Exactly solvable pieces for the spin-3/2 Heisenberg model on the stacked square-hexagon-dodecagon lattice, J = (−1, 1/2, 1, 1/2)

Spins 3/2 sit on the infinite stacked square-hexagon-dodecagon lattice (identical layers directly above each other). Its 3D cell has twelve sites (A1 to A12), and A10(−1,1,0) is A10 shifted by (−1,1,0) cells. Each cell's 30 bonds form four symmetry classes:
class 1, J₁ = −1: A1–A4, A2–A3, A5–A6, A7–A9, A8–A11, A10–A12 (in a layer, making dimers)
class 2, J₂ = 1/2: A1–A2, A3–A4, A5–A11, A6–A8, A7–A10, A9–A12 (in a layer, making dimers)
class 3, J₃ = 1: A1–A5, A2–A10(−1,1,0), A3–A8(0,1,0), A4–A9, A6–A7, A11–A12(−1,0,0) (in a layer, making dimers)
class 4, J₄ = 1/2: A1–A1(0,0,1), A2–A2(0,0,1), A3–A3(0,0,1), A4–A4(0,0,1), A5–A5(0,0,1), A6–A6(0,0,1), A7–A7(0,0,1), A8–A8(0,0,1), A9–A9(0,0,1), A10–A10(0,0,1), A11–A11(0,0,1), A12–A12(0,0,1) (between layers, making chains)
H = Σ J Sᵢ·Sⱼ counts each bond once, with ħ = 1. Bound the ground-state energy per site, e.

Decimal bounds are rounded outwards (lower ones down, upper ones up). Gaps and percentages come from the printed numbers.

Let cₖ be the mean of ⟨S·S⟩ over class k. The classes have 1/2, 1/2, 1/2 and 1 bonds per site, so e = −(1/2)c₁ + (1/4)c₂ + (1/2)c₃ + (1/2)c₄. An operator inequality on a small piece, averaged over its symmetry copies, constrains c₁, c₂, c₃ and c₄ in any state. Minimizing e under such constraints gives a lower bound. A piece's sites are numbered as listed, and a sum of spins shares its letter with its quantum number.

Single bonds allow −15/4 ≤ c₁, c₂, c₃, c₄ ≤ 9/4, so e ≥ −93/16, with the optimum c = (9/4, −15/4, −15/4, −15/4).

Stars.
(a) On the two-arm star {A1, A2, A5}, K = S₂+S₃ and T = S₁+K give S₁·K = (1/2)T(T+1) − (1/2)K(K+1) − 15/8, with minimum −6 at (K, T) = (3, 3/2) (next −9/2 at (2, 1/2), then −7/2 at (3, 5/2)). Its bonds 1–2 (class 2) and 1–3 (class 3) give c₂ + c₃ ≥ −6, which the last optimum's −15/2 violates.
(b) On the three-arm star {A1, A5, A1(0,0,1), A1(0,0,−1)}, K = S₂+S₃+S₄ and T = S₁+K give S₁·K = (1/2)T(T+1) − (1/2)K(K+1) − 15/8, with minimum −33/4 at (K, T) = (9/2, 3) (next −27/4 at (7/2, 2), then −21/4 at (5/2, 1)). Its bonds 1–2 (class 3) and 1–3, 1–4 (class 4) give c₃ + 2c₄ ≥ −33/4, which the last optimum's −45/4 violates.
By c₁ ≤ 9/4, (a) and (b), e = (1/2)(−c₁) + (1/4)(c₂ + c₃) + (1/4)(c₃ + 2c₄) ≥ −9/8 − 3/2 − 33/16 = −75/16, now at c = (9/4, −9/4, −15/4, −9/4).

Complete multipartite pieces.
(c) On the square {A1, A2(0,0,1), A2, A1(0,0,1)} (opposite corners first), K = S₁+S₂, L = S₃+S₄ and T = K+L give K·L = (1/2)T(T+1) − (1/2)L(L+1) − (1/2)K(K+1), with minimum −12 at (K, L, T) = (3, 3, 0) (next −11 at (3, 3, 1)). Its bonds 1–3, 2–4 (class 2) and 1–4, 2–3 (class 4) give 2c₂ + 2c₄ ≥ −12, which the last optimum's −9 satisfies.
They gain nothing, as c = (9/4, −9/4, −15/4, −9/4) still satisfies all 4 inequalities kept for these pieces. The others aren't listed here.

Trial states give upper bounds.
Point the spins in a plane, with A1 at 0°, A2 at 180°, A3 at 150°, A4 at 330°, A5 at 210°, A6 at 240°, A7 at 90°, A8 at 60°, A9 at 120°, A10 at 270°, A11 at 30°, A12 at 300°, and turn them by 120°, 240° and 180° per cell along the three axes. Then c₁ = (9/4)cos 30°, c₂ = (9/4)cos 180°, c₃ = (9/4)cos 150° and c₄ = (9/4)cos 180°, so e ≤ −3.6360.
Put A2, A3, A7, A8, A9 and A11 down and A1, A4, A5, A6, A10 and A12 up, reversing with each step along the third axis. Then 0 of 6, 6 of 6, 4 of 6 and 12 of 12 bonds are antiparallel, so c = (9/4, −9/4, −3/4, −9/4) and e ≤ −51/16 = −3.1875.
On each antiparallel bond, with i up and j down, now apply exp(−2iθ SˣᵢSʸⱼ), and write s = sin θ, u = cos θ. These gates commute, and a partner of spin S shortens a site's mean spin by u^(2S). Summing 2S over a site's partners gives m = 9 (A1, A3, A5, A8) and 12 (A2, A4, A6, A7, A9, A10, A11, A12). With g = uᵐ⁻¹, a gated bond's ⟨S·S⟩ is multiplied by gᵢgⱼ + s(gᵢ + gⱼ), and any other's by u^(2S) for each partner that its ends don't share:
  c₁ = (3/2)u²¹ + (3/4)u²⁴
  c₂ = −(3/2)u¹⁹ − (3/4)u²² − (3/2)su⁸ − 3su¹¹
  c₃ = (3/4)u¹⁸ − (3/2)u²² − 3su¹¹
  c₄ = −(3/4)u¹⁶ − (3/2)u²² − (3/2)su⁸ − 3su¹¹
At s = 0.07, c ≈ (2.1317, −2.4495, −0.9079, −2.4496) and e ≤ −3.3569.

Each row keeps the pieces above it, except in the last column. Gaps run from the exact fractions above to the −3.6360 of the coplanar state, relative to its magnitude.
pieces added | inequalities kept for these pieces (the strongest for each left side) | e ≥ | gap | e ≥ from these and single bonds
single bonds | 8 | −5.8125 | 60% | −5.8125
stars | 19 | −4.6875 | 29% | −4.6875
complete multipartite pieces | 4 | −4.6875 | 29% | −5.0625
The last column also rests on:
  2c₃ + 2c₄ ≥ −12, from equal weights on the square {A1, A5(0,0,1), A5, A1(0,0,1)} (opposite corners first)
  for complete multipartite pieces, e = (1/2)(−c₁) + (1/4)c₃ + (1/8)(2c₂ + 2c₄) + (1/8)(2c₃ + 2c₄) ≥ −9/8 − 15/16 − 3/2 − 3/2 = −81/16
Of the inequalities kept in all rows together, 19 aren't printed above, as no bound in the table needs them.

So −4.6875 ≤ e ≤ −3.6360. The coplanar state, with c ≈ (1.94856, −2.25, −1.94856, −2.25), leaves slack 0.3014 in c₁ ≤ 9/4, 1.8014 in (a) and 1.8014 in (b). Multiplied by 1/2, 1/4 and 1/4, that is 14%, 43% and 43% of the gap of 1.0515. With e ≤ −3.6360, single bonds and the lettered inequalities force c₁ ≥ 0.147; c₂ ≤ 1.956; c₃ ≤ −0.147; c₄ ≤ −0.147.

Varying J₄ alone also uses:
  2c₄ ≥ −6, from equal weights on the two-arm star {A1, A1(0,0,1), A1(0,0,−1)}
  c₂ + c₃ + 2c₄ ≥ −21/2, from equal weights on the four-arm star {A1, A2, A5, A1(0,0,1), A1(0,0,−1)}
The bound is then a broken line:
J₄ | optimal c | e ≥
0 to 1 | (9/4, −9/4, −15/4, −9/4) | −57/16 − (9/4)J₄
1 to 2 | (9/4, −9/4, −9/4, −3) | −45/16 − 3J₄